Three charges: a moment bootstrap for the energy, and which identities to add

Particles 1 and 2 move with masses 1 and 10 and charges −1 and −1, around a fixed particle 3 of charge 2. The distances of 1 and 2 from 3 are a and b, and from each other u. Throughout, ∇² stands for Σ∇ᵢ²/mᵢ and ∇f·∇g for Σ∇ᵢf·∇ᵢg/mᵢ, summed over the moving particles. E is the ground-state energy. In units with ħ = 1, in which the Coulomb energy of unit charges at unit distance is 1,
  H = −∇²/2 + V, with V = −2/a − 2/b + 1/u.
A large variational calculation gives E ≈ −20.5059 (computed), and the continuum starts at −20. The task is to prove a lower bound without a basis set.

The configurations are |a − b| ≤ u ≤ a + b. The cosines of the triangle's angles at 1, 2 and 3 are c₁ = (a² + u² − b²)/(2au), c₂ = (b² + u² − a²)/(2bu) and c = (a² + b² − u²)/(2ab). The lowest state is unique and has no nodes, so it is a function of a, b and u. With Δ = ∇²,
  |∇a|² = 1, |∇b|² = 1/10, |∇u|² = 11/10, ∇a·∇b = 0, ∇a·∇u = c₁, ∇b·∇u = c₂/10, Δa = 2/a, Δb = 1/(5b), Δu = 11/(5u).

Let ψ be the lowest state, ⟨X⟩ the mean of X with weight |ψ|², and g = ∇ ln ψ. For any function f, ⟨f(H − E)⟩ = 0, which after integrating by parts reads
  ⟨f|g|²/2 + f(V − E) − Δf/4⟩ = 0.
For any vector field Y, integrating by parts gives
  ⟨Y·g + div Y/2⟩ = 0,
where div(h∇v) = ∇h·∇v + hΔv. Here Y and ∇f must stay bounded near the charges, have no jumps, and grow at most like a power, so that no boundary term is left. The bootstrap keeps a few of these identities, forgets that they come from a wave function, and allows any probability distribution of the configuration and of g that satisfies them. The bound is the lowest energy of any allowed distribution. An identity that this distribution already satisfies can't improve it alone. One that it violates may not either, if other distributions tie with it. To prove a bound, add the identities with multipliers, so that f and Y become sums, and κ multiplies the virial theorem, ⟨|g|²/2 − V′/2⟩ = 0, where V′ is the derivative of V with respect to a dilation, which multiplies each term by its degree in length. Completing the square in g gives
  ⟨f(V − E) − κV′/2 − Δf/4 + div Y/2 − |Y|²/(2(f + κ))⟩ ≤ 0, provided that f ≥ 0 and f + κ ≥ 0.
So if the function in these brackets is nowhere negative with E₀ in place of E, then (E − E₀)⟨f⟩ ≥ 0, and E ≥ E₀. “Proved” means that this was verified rigorously for all configurations by Bernstein subdivision. Proved bounds are rounded down, and the gaps and their percentages come from the bounds and E as printed. Limits are for ε → 0⁺, and a vanishing probability can still add to a mean that is large there. The distributions are rounded, so they meet even the kept identities only to within about 3% of their terms.

Each round scans a list of 28 simple identities for single additions, taking each f with its matching Y. It also looks for groups, by adding all the identities up to some degree and, if they gain, dropping the least useful in turn. It sets aside additions that gain too little, are numerically doubtful, or would bring more than 8 new identities or 20 in all. Of the rest it keeps the one with the largest estimate of ln(old gap/new gap)/(n + 1), even if another has a better bound. Here n is the number of identities added, and the gap is to the computed E. Any other additions shown are picked afterwards, and only if their bounds are worse and don't nearly tie. The tests on the distributions also come afterwards, and play no part in the choice.

Start with (1), (2) and (3):
  (1) f = 1: ⟨|g|²⟩/2 − 2⟨1/a⟩ − 2⟨1/b⟩ + ⟨1/u⟩ − E = 0.
  (2) Y = ∇a: ⟨∇a·g⟩ + ⟨1/a⟩ = 0.
  (3) Y = ∇b: ⟨∇b·g⟩ + ⟨1/b⟩/10 = 0.
With f = 1 and Y = 2∇a + 20∇b, E ≥ −22 is proved, which leaves a gap of 1.5 to the computed E.
The allowed distribution with the lowest energy is about this one (computed), which no wave function has:
  probability 1 at a = 1/ε + 0.2, b = 0.2, u = 1/ε (particle 1 far away, in line on the same side of 3), with g = −2∇a − 20∇b
  probability 15ε at a = 0.2 + ε, b = ε, u = 0.2 (particle 2 at 3, in line on the same side of 3), with g = −2∇a − 20∇b
  probability 2ε at a = ε, b = 0.2 + ε, u = 0.2 (particle 1 at 3, in line on the same side of 3), with g = −2∇a − 20∇b

Round 1. Some of the candidate identities, tested on this distribution with E = −22:
  (4) f = b: ⟨b|g|²⟩/2 − ⟨1/b⟩/20 − 2 − 2⟨b/a⟩ + ⟨b/u⟩ − E⟨b⟩ = 0.
    Here the left side is 4.40 − 1.00 − 2.00 − 0.80 + 0 + 4.40 ≈ 5.00.
  (5) Y = b∇a: ⟨b∇a·g⟩ + ⟨b/a⟩ = 0.
    Here the left side is −0.400 + 0.400 ≈ 0.000.
  (6) Y = b∇b: ⟨b∇b·g⟩ + 3/20 = 0.
    Here the left side is −0.400 + 0.150 ≈ −0.250.
  (7) Y = ∇u: ⟨∇u·g⟩ + 11⟨1/u⟩/10 = 0.
    Here the left side is 0 + 0 ≈ 0.00.
  (8) f = a: ⟨a|g|²⟩/2 − ⟨1/a⟩/2 − 2 − 2⟨a/b⟩ + ⟨a/u⟩ − E⟨a⟩ = 0.
    Here the left side tends to +∞.
  (9) Y = a∇a: ⟨a∇a·g⟩ + 3/2 = 0.
    Here the left side tends to −∞.
  (10) Y = a∇b: ⟨a∇b·g⟩ + ⟨a/b⟩/10 = 0.
    Here the left side tends to −∞.
  (11) Y = u∇a: ⟨u∇a·g⟩ + ⟨u/a⟩ + ⟨c₁⟩/2 = 0.
    Here the left side tends to −∞.
Adding identities to those kept so far would give (computed):
  (4), (5) and (6): no gain (meaning under about 1% of what is left to gain)
  (7): no gain
  (8), (9) and (10): no gain
  (4), (8), (10) and (11): E ≥ −20.85
Keep (4), (8), (10) and (11). With f = 1 + 0.75a + 0.05b and Y = (2.4 + 0.32u)∇a + (20.025 + 15a)∇b, E ≥ −20.87 is proved, which leaves a gap of 0.36.
The allowed distribution with the lowest energy is about this one (computed), which no wave function has:
  probability 0.475 at a = 0.898, b = 0.045, u = 0.943 (in line on opposite sides of 3), with g = −1.6∇a − 20∇b
  probability 0.46 at a = 0.886, b = 0.052, u = 0.938 (in line on opposite sides of 3), with g = −1.6∇a − 20∇b
  probability 0.065 at a = 0.58, b = 0.26, u = 0.84 (in line on opposite sides of 3), with g = −1.8∇a − 19.8∇b
  probability 0.46ε² at a = ε², b = ε + ε², u = ε (both at 3, in line on the same side of 3), with g = −2.4∇a − 20∇b
  probability 0.36ε² at a = ε + ε², b = ε², u = ε (both at 3, in line on the same side of 3), with g = −2.4∇a − 20∇b
  probability 0.011ε² at a = 1/ε, b = 1/ε² + 1/ε, u = 1/ε² (both far away, in line on the same side of 3), with g = −6.4∇a

Round 2. Some of the candidate identities, tested on this distribution with E = −20.87:
  (9) as above.
    Here the left side is −1.40 + 1.50 ≈ 0.10.
  (12) The virial theorem, from ⟨[H, G]⟩ = 0 for the generator G of dilations: ⟨|g|²⟩/2 − ⟨1/a⟩ − ⟨1/b⟩ + ⟨1/u⟩/2 = 0.
    Here the left side is 21.3 − 1.6 − 20.0 + 0.5 ≈ 0.2.
  (13) Y = u∇b: ⟨u∇b·g⟩ + ⟨u/b⟩/10 + ⟨c₂⟩/20 = 0.
    Here the left side is −1.87 + 1.85 + 0.05 ≈ 0.03.
  (14) f = u: ⟨u|g|²⟩/2 − 11⟨1/u⟩/20 + 1 − 2⟨u/a⟩ − 2⟨u/b⟩ − E⟨u⟩ = 0.
    Here the left side is 20.1 − 0.6 + 1.0 − 2.2 − 36.9 + 19.7 ≈ 1.1.
  (5) as above.
    Here the left side is −0.173 + 0.080 ≈ −0.093.
  (15) Y = u∇u: ⟨u∇u·g⟩ + 33/20 = 0.
    Here the left side is −3.30 + 1.65 ≈ −1.65.
Adding identities to those kept so far would give (computed):
  (9): E ≥ −20.81
  (12): no gain
  (5): E ≥ −20.84
  (15): E ≥ −20.82
  (13) and (14): E ≥ −20.71
Keep (13) and (14). Leaving one of them out would give, for example (computed):
  (13) alone: E ≥ −20.85
  (14) alone: E ≥ −20.82
With f = 1 + 2.344a + 0.12b + 0.4u and Y = (3.18 + 2.9u)∇a + (20.1 + 50a + 5u)∇b, E ≥ −20.72 is proved, which leaves a gap of 0.21.
The allowed distribution with the lowest energy is about this one (computed), which no wave function has:
  probability 0.57 at a = 1.075, b = 0.055, u = 1.02 (in line on the same side of 3), with g = −1.6∇a − 20.1∇b
  probability 0.37 at a = 0.78, b = 0.04, u = 0.82 (in line on opposite sides of 3), with g = −1.8∇a − 20∇b
  probability 0.06 at a = 0.18, b = 0.48, u = 0.3 (in line on the same side of 3), with g = −2.5∇a − 19.1∇b
  probability 0.34ε² at a = ε², b = ε + ε², u = ε (both at 3, in line on the same side of 3), with g = −3.2∇a − 20.1∇b
  probability 0.31ε² at a = ε + ε², b = ε², u = ε (both at 3, in line on the same side of 3), with g = −3.2∇a − 20.1∇b
  probability 0.0026ε² at a = 1/ε², b = 1/ε² + 1/ε, u = 1/ε (both far away, in line on the same side of 3), with g = −20.3∇b

Round 3. Some of the candidate identities, tested on this distribution with E = −20.72:
  (12) as above.
    Here the left side is 21.5 − 1.7 − 20.0 + 0.6 ≈ 0.4.
  (9) as above.
    Here the left side is −1.53 + 1.50 ≈ −0.03.
  (5) as above.
    Here the left side is −0.149 + 0.208 ≈ 0.059.
  (6) as above.
    Here the left side is −0.153 + 0.150 ≈ −0.003.
  (7) as above.
    Here the left side is −1.14 + 1.33 ≈ 0.19.
Adding identities to those kept so far would give (computed):
  (12): E ≥ −20.704
  (9): E ≥ −20.705
  (5), (6) and (12): E ≥ −20.653
  (7): E ≥ −20.691
Keep (5), (6) and (12). Leaving one of them out would give, for example (computed):
  (5) and (12) alone: E ≥ −20.703
  (5) and (6) alone: E ≥ −20.690
With f = 1 + 21a + 46.1b + 3u, Y = (15.5 + 78b + 27u)∇a + (74.1 + 440a + 900b + 40u)∇b and κ = 3, E ≥ −20.656 is proved, which leaves a gap of 0.15.
One more round was tried, but did not end in a better proved bound.

With 12 identities, the gap is 10% of the first one, and 30% of the binding energy.